Slowest relaxation of a stirred mixture of 3 species

N particles react by
2A ⇌ A + B, k = 1 forward, 3 back
A + B ⇌ A + C, k = 4 forward, 2 back
A + B ⇌ B + C, k = 2 forward, 3 back
A + B ⇌ 2C, k = 4 forward, 3 back
2B ⇌ B + C, k = 2 forward, 1 back
at rates k·nn′/N, or k·n(n − 1)/N for like reactants. Bound the master equation's least nonzero decay rate Δ, over all compositions, as N → ∞.

All bounds are rounded outwards (lower ones down, upper ones up). The percentage width comes from the printed bounds.

Write dp/dt = −Hp/N. Detailed balance holds at A:B:C = 3:1:2, so H is similar to a sum of positive terms hᵢⱼ, one for each pair of particles. Two particles: H = [[2,−3,0,0,0,0], [−2,13,−2,0,−3,−6], [0,−4,2,0,0,0], [0,0,0,4,−1,0], [0,−2,0,−4,4,0], [0,−4,0,0,0,6]] on AA,AB,AC,BB,BC,CC. So a pair term has norm at most 16.685.

Upper bounds. The fractions obey a′ = −a² − 3ab + 3bc + 3c², b′ = a² − 11ab + 2ac − 2b² + bc + 3c², c′ = 14ab − 2ac + 2b² − 4bc − 6c². Near an equilibrium, linear observables are eigenfunctions up to an error of order 1/√N, so each nonzero eigenvalue x of the linearized dynamics is at least Δ. Its matrix is minus the Jacobian. For example, by composition A:B:C,
3:1:2 has [[9,3,−15], [1,35,−19], [−10,−38,34]]/6, x(x² − 13x + 26) = 0, so Δ ≤ (13 − √65)/2 ≤ 2.46888.

Lower bounds. H² sums products of pair terms that coincide (≥ 0), share one particle (T) or are disjoint (R ≥ 0). If T + tR ≥ κH for n particles and some fixed t, averaging over the n-subsets of N particles gives T + tR(n − 3)/(N − 3) ≥ κH(N − 2)/(n − 2). For large N the left side is at most H², so Δ ≥ κ/(n − 2). For n = 3, κ is the least generalized eigenvalue away from the zero mode. On the class of connected states on which H acts:
AAA,AAB,AAC,ABB,ABC,ACC,BBB,BBC,BCC,CCC: H = [[6,−6,0,0,0,0,0,0,0,0], [−6,28,−4,−6,−3,−6,0,0,0,0], [0,−8,6,0,−3,0,0,0,0,0], [0,−2,0,30,−3,0,0,−6,−6,0], [0,−4,−2,−12,19,−4,0,0,−6,−18], [0,−8,0,0,−4,10,0,0,0,0], [0,0,0,0,0,0,12,−2,0,0], [0,0,0,−4,0,0,−12,12,−2,0], [0,0,0,−8,−2,0,0,−4,14,0], [0,0,0,0,−4,0,0,0,0,18]], T = [[42,−114,12,36,9,18,0,0,0,0], [−114,488,−70,−234,−42,−102,0,18,36,54], [24,−140,40,84,−18,24,0,0,0,0], [12,−78,14,574,−91,24,36,−126,−120,54], [12,−56,−12,−364,264,−44,0,60,−48,−324], [24,−136,16,96,−44,80,0,0,0,0], [0,0,0,4,0,0,108,−32,4,0], [0,4,0,−84,10,0,−192,128,−24,0], [0,16,0,−160,−16,0,48,−48,152,0], [0,16,0,48,−72,0,0,0,0,216]], κ = 2.0196
So Δ ≥ 2.01.

Lower bounds on Δ as n grows. Knabe's version uses only the n-particle gap ε and the pair term's norm, and the other columns are κ/(n − 2):
n | largest matrix | gap ε of H ≥ | Knabe (ε − 16.685)/(n − 2) | t = 0 | t = 1 | t = 100 | seconds
3 | 10 | 4.505 | none | 2.01 | 2.01 | 2.01 | 0.02
4 | 15 | 7.064 | none | 2.08 | 2.18 | 2.455 | 0.02
5 | 21 | 9.585 | none | 2.12 | 2.26 | 2.4625 | 0.02
7 | 36 | 14.57 | none | 2.16 | 2.34 | 2.4657 | 0.03
10 | 66 | 22.01 | 0.665 | 2.19 | 2.390 | 2.4671 | 0.04
15 | 136 | 34.37 | 1.36 | 2.21 | 2.421 | 2.4678 | 0.09
25 | 351 | 59.07 | 1.84 | 2.22 | 2.442 | 2.46829 | 0.7

So 2.46829 ≤ Δ ≤ 2.46888, a width of 0.024% of the upper bound. A worst state (uncertified) at n = 25, t = 100 has mean composition 50:17:33%, against 50:17:33% for the best equilibrium above.